Testing 13 moments of five fermion modes

The c are fermion operators, and n = c†c. Does any state have these means?
  (a) ⟨n₁⟩ = 0.7, ⟨n₃⟩ = 0.65, ⟨n₄⟩ = 0.55, ⟨n₁n₅⟩ = 0.25, ⟨n₂n₄⟩ = 0.1, ⟨n₄n₅⟩ = 0.3, ⟨c†₁c₄⟩ = −0.1, ⟨n₃c†₁c₅⟩ = −0.1, ⟨n₃c†₂c₄⟩ = 0.1, ⟨n₃c†₄c₅⟩ = 0, ⟨n₄c†₂c₅⟩ = 0.05, ⟨n₅c†₁c₄⟩ = −0.1, ⟨c†₁c†₂c₅c₄⟩ = 0.2
  (b) ⟨n₁⟩ = 0.48, ⟨n₃⟩ = 0.44, ⟨n₄⟩ = 0.64, ⟨n₁n₅⟩ = 0.42, ⟨n₂n₄⟩ = 0.38, ⟨n₄n₅⟩ = 0, ⟨c†₁c₄⟩ = −0.12, ⟨n₃c†₁c₅⟩ = 0.08, ⟨n₃c†₂c₄⟩ = 0.3, ⟨n₃c†₄c₅⟩ = −0.02, ⟨n₄c†₂c₅⟩ = 0.1, ⟨n₅c†₁c₄⟩ = 0, ⟨c†₁c†₂c₅c₄⟩ = 0
  (c) ⟨n₁⟩ = 0.84, ⟨n₃⟩ = 0.7, ⟨n₄⟩ = 0.24, ⟨n₁n₅⟩ = 0.38, ⟨n₂n₄⟩ = 0.12, ⟨n₄n₅⟩ = 0.18, ⟨c†₁c₄⟩ = 0.08, ⟨n₃c†₁c₅⟩ = −0.2, ⟨n₃c†₂c₄⟩ = −0.16, ⟨n₃c†₄c₅⟩ = 0.02, ⟨n₄c†₂c₅⟩ = −0.02, ⟨n₅c†₁c₄⟩ = 0.2, ⟨c†₁c†₂c₅c₄⟩ = −0.16
  (d) ⟨n₁⟩ = 0.7, ⟨n₃⟩ = 0.56, ⟨n₄⟩ = 0.4, ⟨n₁n₅⟩ = 0.52, ⟨n₂n₄⟩ = 0.12, ⟨n₄n₅⟩ = 0.22, ⟨c†₁c₄⟩ = −0.24, ⟨n₃c†₁c₅⟩ = 0.28, ⟨n₃c†₂c₄⟩ = 0.28, ⟨n₃c†₄c₅⟩ = 0.08, ⟨n₄c†₂c₅⟩ = 0.1, ⟨n₅c†₁c₄⟩ = −0.26, ⟨c†₁c†₂c₅c₄⟩ = 0.06

(a) For A = x₁·c†₂c₄ + x₂·n₃ + x₃·c†₅c₁ + x₄·c†₅c₄ with real x, every state has ⟨A†A⟩ = xᵀMx ≥ 0 (the G condition). Here Mᵢⱼ is the real part of ⟨Oᵢ†Oⱼ⟩, for the operators O in A. The given means are real, so the adjoint of each operator has the same mean:
  M₁₁ = ⟨n₄⟩ − ⟨n₂n₄⟩; M₁₂ = ⟨n₃c†₂c₄⟩; M₁₃ = −⟨c†₁c†₂c₅c₄⟩; M₁₄ = −⟨n₄c†₂c₅⟩
  M₂₂ = ⟨n₃⟩; M₂₃ = ⟨n₃c†₁c₅⟩; M₂₄ = ⟨n₃c†₄c₅⟩
  M₃₃ = ⟨n₁⟩ − ⟨n₁n₅⟩; M₃₄ = ⟨c†₁c₄⟩ − ⟨n₅c†₁c₄⟩
  M₄₄ = ⟨n₄⟩ − ⟨n₄n₅⟩
With the given numbers, M = [[0.45, 0.1, −0.2, −0.05], [0.1, 0.65, −0.1, 0], [−0.2, −0.1, 0.45, 0], [−0.05, 0, 0, 0.25]]. No principal 2 × 2 minor is negative. Completing squares,
  20xᵀMx = (1/5)(−x₁ + 5x₄)² + (1/9)(−4x₁ − 2x₂ + 9x₃)² + (1/1017)(10x₁ + 113x₂)² + (3912/565)x₁².

No square has a negative coefficient, which proves nothing by itself. But the means are those of 2|11100⟩ − |11010⟩ + 2|11001⟩ − 2|10110⟩ + |10011⟩ + |01101⟩ + |01011⟩ + 2|00111⟩ (created in the order of the modes), of squared norm 20.

(b) With the given numbers, M = [[0.26, 0.3, 0, −0.1], [0.3, 0.44, 0.08, −0.02], [0, 0.08, 0.06, −0.12], [−0.1, −0.02, −0.12, 0.64]]. Completing squares,
  50xᵀMx = (1/3)(4x₂ + 3x₃ − 6x₄)² + (1/13)(13x₁ + 15x₂ − 5x₄)² + (1/3055)(166x₂ + 235x₄)² − (6811/705)x₂².

The squared forms are independent, so a negative coefficient makes xᵀMx negative for some x, and no state has these means. For example, A = −2n₃ + 2c†₂c₄ + 2c†₅c₁ + c†₅c₄ demands 4⟨n₁⟩ + 4⟨n₃⟩ + 5⟨n₄⟩ + 4⟨c†₁c₄⟩ − 4⟨n₁n₅⟩ − 4⟨n₂n₄⟩ − ⟨n₄n₅⟩ − 8⟨n₃c†₁c₅⟩ − 8⟨n₃c†₂c₄⟩ − 4⟨n₃c†₄c₅⟩ − 4⟨n₄c†₂c₅⟩ − 4⟨n₅c†₁c₄⟩ − 8⟨c†₁c†₂c₅c₄⟩ ≥ 0, but 4·0.48 + 4·0.44 + 5·0.64 + 4·(−0.12) − 4·0.42 − 4·0.38 − 8·0.08 − 8·0.3 − 4·(−0.02) − 4·0.1 = −0.16.

(c) With the given numbers, M = [[0.12, −0.16, 0.16, 0.02], [−0.16, 0.7, −0.2, 0.02], [0.16, −0.2, 0.46, −0.12], [0.02, 0.02, −0.12, 0.06]]. Completing squares,
  50xᵀMx = (1/3)(x₁ + x₂ − 6x₃ + 3x₄)² + (1/11)(10x₁ − 8x₂ + 11x₃)² + (7/4488)(−5x₁ + 136x₂)² − (471/136)x₁².

No state has these means: A = c†₂c₄ − c†₅c₁ − 2c†₅c₄ demands ⟨n₁⟩ + 5⟨n₄⟩ + 4⟨c†₁c₄⟩ − ⟨n₁n₅⟩ − ⟨n₂n₄⟩ − 4⟨n₄n₅⟩ + 4⟨n₄c†₂c₅⟩ − 4⟨n₅c†₁c₄⟩ + 2⟨c†₁c†₂c₅c₄⟩ ≥ 0, but 0.84 + 5·0.24 + 4·0.08 − 0.38 − 0.12 − 4·0.18 + 4·(−0.02) − 4·0.2 + 2·(−0.16) = −0.06.

(d) With the given numbers, M = [[0.28, 0.28, −0.06, −0.1], [0.28, 0.56, 0.28, 0.08], [−0.06, 0.28, 0.18, 0.02], [−0.1, 0.08, 0.02, 0.18]]. Completing squares,
  50xᵀMx = (1/9)(−3x₁ + 14x₂ + 9x₃ + x₄)² + (1/126)(84x₁ + 28x₂ + 11x₄)² + (3/518)(−56x₁ + 37x₄)² − (2263/37)x₁².

No state has these means: A = −n₃ + c†₂c₄ + c†₅c₁ demands ⟨n₁⟩ + ⟨n₃⟩ + ⟨n₄⟩ − ⟨n₁n₅⟩ − ⟨n₂n₄⟩ − 2⟨n₃c†₁c₅⟩ − 2⟨n₃c†₂c₄⟩ − 2⟨c†₁c†₂c₅c₄⟩ ≥ 0, but 0.7 + 0.56 + 0.4 − 0.52 − 0.12 − 2·0.28 − 2·0.28 − 2·0.06 = −0.22.